Lowest energy at 1/2 flux quantum per cell in an oblique lattice with plane group p2

A spinless charge in the infinite plane has H = (−i∇ − A)² + V, with

V = 0.1 C₁ + 0.1 C₂
C₁ = cos x
C₂ = cos y

The coordinates are the phases bᵢ·r of the cell's reciprocal basis, so ∇² = ∂x² + 0.5∂x∂y + 2∂y², with energies in units of ħ²b₁²/2m. Reciprocal vectors G = (h, j) have integer entries, and |G|² = h² + 0.5hj + 2j². Lengths are in units of 1/b₁. The field B = curl A is uniform, and B times the cell's area is 2π × 1/2. Bound the bottom E₀ of the spectrum.

Bounds are rounded outwards (lower ones down, upper ones up) unless marked ≈, and the factors exp(−X/2) and √(1 − exp(−X)) below are rounded up. Percentages come from the printed numbers.

The cell's area is 4π²/√1.9375, so B ≈ 0.11076715, and without V the Landau levels are (2n + 1)B. Term by term, V ≥ v = −(0.1×1 + 0.1×1) = −0.2. Hence E₀ ≥ B + v ≥ −0.0893. By the diamagnetic inequality, E₀ is also at least its value with no field, which plane waves put above −0.0075. To mix the two, let K = (−i∇ − A)² ≥ B and write H = 0.8K + (0.2K + V). The bracket is at least the bottom of −0.2∇² + V, which plane waves put above −0.0350. So E₀ ≥ 0.8B − 0.0350 ≥ 0.0536, better than either.

Let P project on the lowest Landau level. It turns a wave exp(iG·r) into exp(−X/2) times a unitary, with X = |G|²/2B. These are the waves of V and V²:

wave | G² | sum of coefficients' sizes ≤ | X | exp(−X/2) ≤
C₁ | 1 | 1 | 4.51 | 0.105
C₂ | 2 | 1 | 9.03 | 0.011
C₃ = cos(x − y) | 2.5 | 1 | 11.3 | 0.004
C₄ = cos(x + y) | 3.5 | 1 | 15.8 | 0.001
C₅ = cos 2x | 4 | 1 | 18.1 | 0.001
C₆ = cos 2y | 8 | 1 | 36.1 | 0.001

So ‖PVP‖ ≤ 0.1×0.105 + 0.1×0.011 = 0.0116. Each wave leaks out of the level with amplitude √(1 − exp(−X)), so the squared coupling to higher levels is at most (0.1×0.995 + 0.1×1)² ≤ 0.0399. It's also at most ‖PV²P‖, and
V² = 0.01 + 0.01 C₃ + 0.01 C₄ + 0.005 C₅ + 0.005 C₆
makes that at most 0.01 + 0.01×0.004 + 0.01×0.001 + 0.005×0.001 + 0.005×0.001 ≤ 0.0101. The two blocks of H are at least B − 0.0116 ≥ 0.09916 and 3B + v ≥ 0.13230. The 2×2 matrix with that diagonal and squared coupling 0.0101 gives E₀ ≥ 0.0138, which is no improvement. From above, the level's Gaussian state damps each wave by exp(−X). Centred at (1, 1)π, where C₁ ≈ −1.00 and C₂ ≈ −1.00, it gives E₀ ≤ 0.1097.

The unitaries for (1, 0) and (0, 1) commute up to exp(±2πi × 2), so they reduce to plain phases exp(iθ₁) and exp(iθ₂). Now let P keep N levels. At each θ, Ritz's method gives an upper bound. Any E < (2N + 1)B + v is a lower one if no eigenvalue falls below it on subtracting [PV²P − (PVP)²]/[(2N + 1)B + v − E] (Schur). The best state's energy is stationary in θ, so a grid of half-spacing δ misses it by at most ½Σ|V(G)|(|h| + |j|)²δ² ≈ 0.100δ², an allowance that the lower bounds include.

N | (2N + 1)B + v | E₀ ≥ | E₀ ≤ | width/(B − E₀) | allowance for θ | time
1 | 0.13 | 0.0145 | 0.0993 | 427% | 0.00034 | 0.5 s
2 | 0.35 | 0.0645 | 0.0993 | 175% | 0.00034 | 0.5 s
4 | 0.80 | 0.0845 | 0.0975 | 66% | 0.00034 | 0.6 s
8 | 1.68 | 0.0901 | 0.0933 | 16% | 3.8×10⁻⁵ | 0.8 s
32 | 7.00 | 0.0909177 | 0.0909224 | 0.024% | 4.2×10⁻⁶ | 1.8 s

So 0.0909177 ≤ E₀ ≤ 0.0909224, and the lattice lowers the energy by between 0.0198447 and 0.0198495. The table's percentages take B − E₀ as 0.0198447. The lowest level's upper bound alone finds 58% of the proved 0.0198447. At other fields:

flux quanta | B | E₀ | B − E₀
0 | 0 | [−0.0075, −0.0074] | [0.0074, 0.0075]
1/2 | 0.11076715 | [0.0909177, 0.0909224] | [0.0198447, 0.0198495]
1 | 0.22153 | [0.1745, 0.1747] | [0.0468, 0.0471]
2 | 0.44307 | [0.3744, 0.3746] | [0.0684, 0.0687]